Width of the third band of the optical superlattice −6 cos 2x + 5 cos 4x

An atom on the infinite line has H = −d²/dx² + V with V = −6 cos 2x + 5 cos 4x, of period π, in recoil units. Bound the width of band 3, counting the lowest as 1.

Bounds are rounded outwards (lower ones down, upper ones up). Percentages, and bounds on the width for this V, come from the printed numbers.

V is even, so by Floquet theory gap n lies between the levels aₙ and bₙ that grow out of cos nx and sin nx. Band 3 runs from max(a₂, b₂) to min(a₃, b₃), and bounding all four as below shows that these are a₂ and a₃. Subdividing the period proves V ≥ v = −5.91, against −11 from the amplitudes alone.

a₂ is the second level among 1, cos 2x, cos 4x, …, where
V × 1 = −6 cos 2x + 5 cos 4x
V cos 2x = −3 + 2.5 cos 2x − 3 cos 4x + 2.5 cos 6x
V cos 4x = 2.5 − 3 cos 2x − 3 cos 6x + 2.5 cos 8x
Twice the mean of f(H − E)g, for f and g up to cos 4x, is the matrix

  [−2E, −6, 5]
  [−6, 6.5 − E, −3]
  [5, −3, 16 − E]

At E = 6.73 its pivots in Gaussian elimination (exact in sign) are −13.5, 2.44 and −0.0568. As two are negative, min–max gives a₂ < 6.73. On the omitted waves H − E ≥ q² + v − E, where q ≥ 6 is the wave number. So the Schur complement is at least the matrix minus Σ uuᵀ/(q² + v − E), with u each wave's column of couplings. For the lower bound take E = 6.66:

omitted | u | denominator
cos 6x | (0, 2.5, −3) | 36 − 5.91 − 6.66 = 23.43
cos 8x | (0, 0, 2.5) | 64 − 5.91 − 6.66 = 51.43

The entries that change are
(2, 2): −0.16 − 6.25/23.43 ≈ −0.42675
(2, 3): −3 + 7.5/23.43 ≈ −2.67990
(3, 3): 9.34 − 9/23.43 − 6.25/51.43 ≈ 8.83435

The pivots become −13.3, 2.28 and 0.0229. As only one is negative, a₂ ≥ 6.66.

a₃ is the second level among cos x, cos 3x, cos 5x, …, where
V cos x = −3 cos x − 0.5 cos 3x + 2.5 cos 5x
V cos 3x = −0.5 cos x − 3 cos 5x + 2.5 cos 7x
V cos 5x = 2.5 cos x − 3 cos 3x − 3 cos 7x + 2.5 cos 9x
Up to cos 5x the matrix is

  [−2 − E, −0.5, 2.5]
  [−0.5, 9 − E, −3]
  [2.5, −3, 25 − E]

At E = 8.46 its pivots are −10.5, 0.564 and −0.120. As two are negative, a₃ < 8.46. For the lower bound take E = 8.34:

omitted | u | denominator
cos 7x | (0, 2.5, −3) | 49 − 5.91 − 8.34 = 34.75
cos 9x | (0, 0, 2.5) | 81 − 5.91 − 8.34 = 66.75

The entries that change are
(2, 2): 0.66 − 6.25/34.75 ≈ 0.48014
(2, 3): −3 + 7.5/34.75 ≈ −2.78417
(3, 3): 16.66 − 9/34.75 − 6.25/66.75 ≈ 16.30737

The pivots become −10.3, 0.504 and 0.178. As only one is negative, a₃ ≥ 8.34.

So 1.61 ≤ a₃ − a₂ ≤ 1.8. With other numbers of waves in each sector:

waves | a₂ | a₃ | uncertainty/width | time
2 | [5.0, 8.6] | [8.0, 9.1] | 278% | 2 ms
3 | [6.663, 6.721] | [8.34, 8.46] | 11% | 2 ms
4 | [6.667, 6.691] | [8.3587, 8.3638] | 1.7% | 2 ms
5 | [6.669662, 6.669690] | [8.359195, 8.359288] | 0.0072% | 2 ms
6 | [6.669662, 6.669681] | [8.3591992, 8.3592025] | 0.0013% | 2 ms
7 | [6.66966351, 6.66966352] | [8.35919936, 8.35919938] | 1.8×10⁻⁶% | 2 ms

The width therefore lies in [1.68953584, 1.68953587], about 34% of the free value 9 − 4.

A band's Wannier function is centred on x = 0 if its two edges have the same parity, and on π/2 otherwise (Kohn, Zak). Certified with up to 24 waves, and rounded outwards:

band | bottom | top | centre
1 | a₀ ≥ −2.35 | a₁ ≤ −2.23 | 0
2 | b₁ ≥ 0.40 | b₂ ≤ 0.80 | 0
3 | a₂ ≥ 6.66 | a₃ ≤ 8.36 | 0
4 | b₃ ≥ 11.38 | b₄ ≤ 15.94 | 0
5 | a₄ ≥ 17.34 | a₅ ≤ 25.23 | 0

Changing one amplitude:

amplitude of cos 4x | width of band 3
−5 | [3.15, 3.16]
0 | [3.17, 3.18]
2.5 | [2.29, 2.30]
5 | [1.68, 1.69]
10 | [1.03, 1.04]
15 | [0.769, 0.770]